The first gap of a non-separable three-dimensional optical lattice, without searching the zone

An atom in the infinite continuum has H = −(∂x² + 0.75∂y² + ∂z²) + V, of period 2π in each coordinate, with

V = −0.6 C₁ − 0.6 C₂ − 0.4 C₃ − 0.3 C₄ + 0.5 C₅ + 0.3 C₆
C₁ = cos x
C₂ = cos y
C₃ = cos z
C₄ = cos x cos z
C₅ = cos x cos 2y
C₆ = cos y cos 2z

All quantities are dimensionless, and Eₙ(k) is the nth Bloch level. Bound Δ = min E₂(k) − max E₁(k).

Bounds are rounded outwards (lower ones down, upper ones up). Percentages and bounds on Δ come from the printed numbers.

First compare with separable potentials. For factors in [−1, 1], a product falls short of 1 by at most the sum of their shortfalls, and is at most the mean of their squares. Both bounds are exact at the origin:

−1 + cos x + cos z ≤ C₄ ≤ 1/2 + (1/4) cos 2x + (1/4) cos 2z
−1 + cos x + cos 2y ≤ C₅ ≤ 1/2 + (1/4) cos 2x + (1/4) cos 4y
−1 + cos y + cos 2z ≤ C₆ ≤ 1/2 + (1/4) cos 2y + (1/4) cos 4z
V ≥ V₋ = −0.95 − 0.1 cos x − 0.075 cos 2x − 0.3 cos y + 0.5 cos 2y − 0.4 cos z + 0.225 cos 2z
V ≤ V₊ = 0.7 − 0.9 cos x + 0.125 cos 2x − 0.6 cos y + 0.075 cos 2y + 0.125 cos 4y − 0.7 cos z + 0.075 cos 4z

Their bands are sums of one-dimensional bands, whose edges are periodic or antiperiodic levels. Leaving out the constants:

axis | V₋: band 1 starts above | V₋: band 2 starts above | V₊: band 1 ends below
x | −0.006 | 0.299 | −0.259
y | −0.077 | 0.218 | −0.150
z | −0.071 | 0.396 | −0.151

So E₁ ≤ 0.7 − 0.259 − 0.15 − 0.151 = 0.14 and, exciting along y, E₂ ≥ −0.95 − 0.006 + 0.218 − 0.071 = −0.809. These bounds overlap, so they don't decide whether there is a gap.

Next put walls at x, y, z = ±π. Every Bloch state is allowed by free (Neumann) walls, and every state within hard (Dirichlet) walls obeys any Bloch condition. So at all k, E₂ is at least the second free level N₂, and E₁ at most the first hard level D₁. The box's states separate by parity. Term by term V ≥ −(0.6×1 + 0.6×1 + 0.4×1 + 0.3×1 + 0.5×1 + 0.3×1) = −2.7, and subdividing the cell proves V ≥ v = −1.83.

The factor cosⁿ(x/2) vanishes on the walls, and has ⟨−∂x²⟩ = n²/(8n − 4) and ⟨cos hx⟩ = n!²/[(n − h)!(n + h)!]. The product with n = 2, 1 and 1 has kinetic energy 1/3 + 3/16 + 1/4, and ⟨C₁⟩ = 2/3, ⟨C₂⟩ = 1/2, ⟨C₃⟩ = 1/2, ⟨C₄⟩ = 1/3, ⟨C₅⟩ = 0 and ⟨C₆⟩ = 0. So D₁ ≤ −0.229.

N₂ is the least of the second all-even free level and the other parities' lowest ones.

In large bases of sines and cosines, Ritz's method and a Schur complement, with V ≥ −1.83 on the omitted functions, give:

walls | first function | its energy | lowest level | second level
free | 1 | 0 | [−0.473, −0.472] | [0.609, 0.610]
free | sin(z/2) | 0.45 | [0.100, 0.101] | –
free | sin(y/2) | 0.4875 | [0.03340, 0.03341] | –
free | sin(x/2) | 0.55 | [0.217, 0.218] | –
free | sin(y/2) sin(z/2) | 0.9375 | [0.668, 0.669] | –
free | sin(x/2) sin(z/2) | 0.925 | [0.626, 0.627] | –
free | sin(x/2) sin(y/2) | 1.0375 | [0.872, 0.873] | –
free | sin(x/2) sin(y/2) sin(z/2) | 1.4125 | [1.322, 1.323] | –
hard | cos(x/2) cos(y/2) cos(z/2) | −0.1875 | [−0.28703, −0.28702] | –

So N₂ ≥ 0.03340, from the sin(y/2) level, D₁ ≤ −0.28702, and Δ ≥ 0.32042. Conversely, E₂ ≤ 0.03341 at k = (0, 1/2, 0) and E₁ ≥ −0.28703 at (1/2, 1/2, 1/2), so Δ ≤ 0.32044. Reflected in the walls, a box's states are Bloch states, and here the walls lose nothing within the precision. Smaller bases, with at least one function for each level, fall short of that upper bound on Δ as follows.

kinetic energy up to | free functions | N₂ ≥ | D₁ ≤ | Δ ≥ | relative shortfall | time
1 | 13 | −0.87 | −0.18 | −0.69 | 315% | 35 ms
2.5 | 36 | −0.09 | −0.20 | 0.11 | 66% | 0.1 s
5 | 88 | 0.028 | −0.279 | 0.307 | 4.2% | 41 ms
10 | 213 | 0.03331 | −0.28689 | 0.32020 | 0.075% | 45 ms
20 | 548 | 0.03340 | −0.28702 | 0.32042 | 0.0062% | 90 ms

Moving one pair of walls to 0 and 2π gives N₂ ≥ −0.412 and D₁ ≤ 0.389 for x; N₂ ≥ −0.429 and D₁ ≤ 0.145 for y; N₂ ≥ −0.389 and D₁ ≤ 0.238 for z. Each of these fails to separate the bands.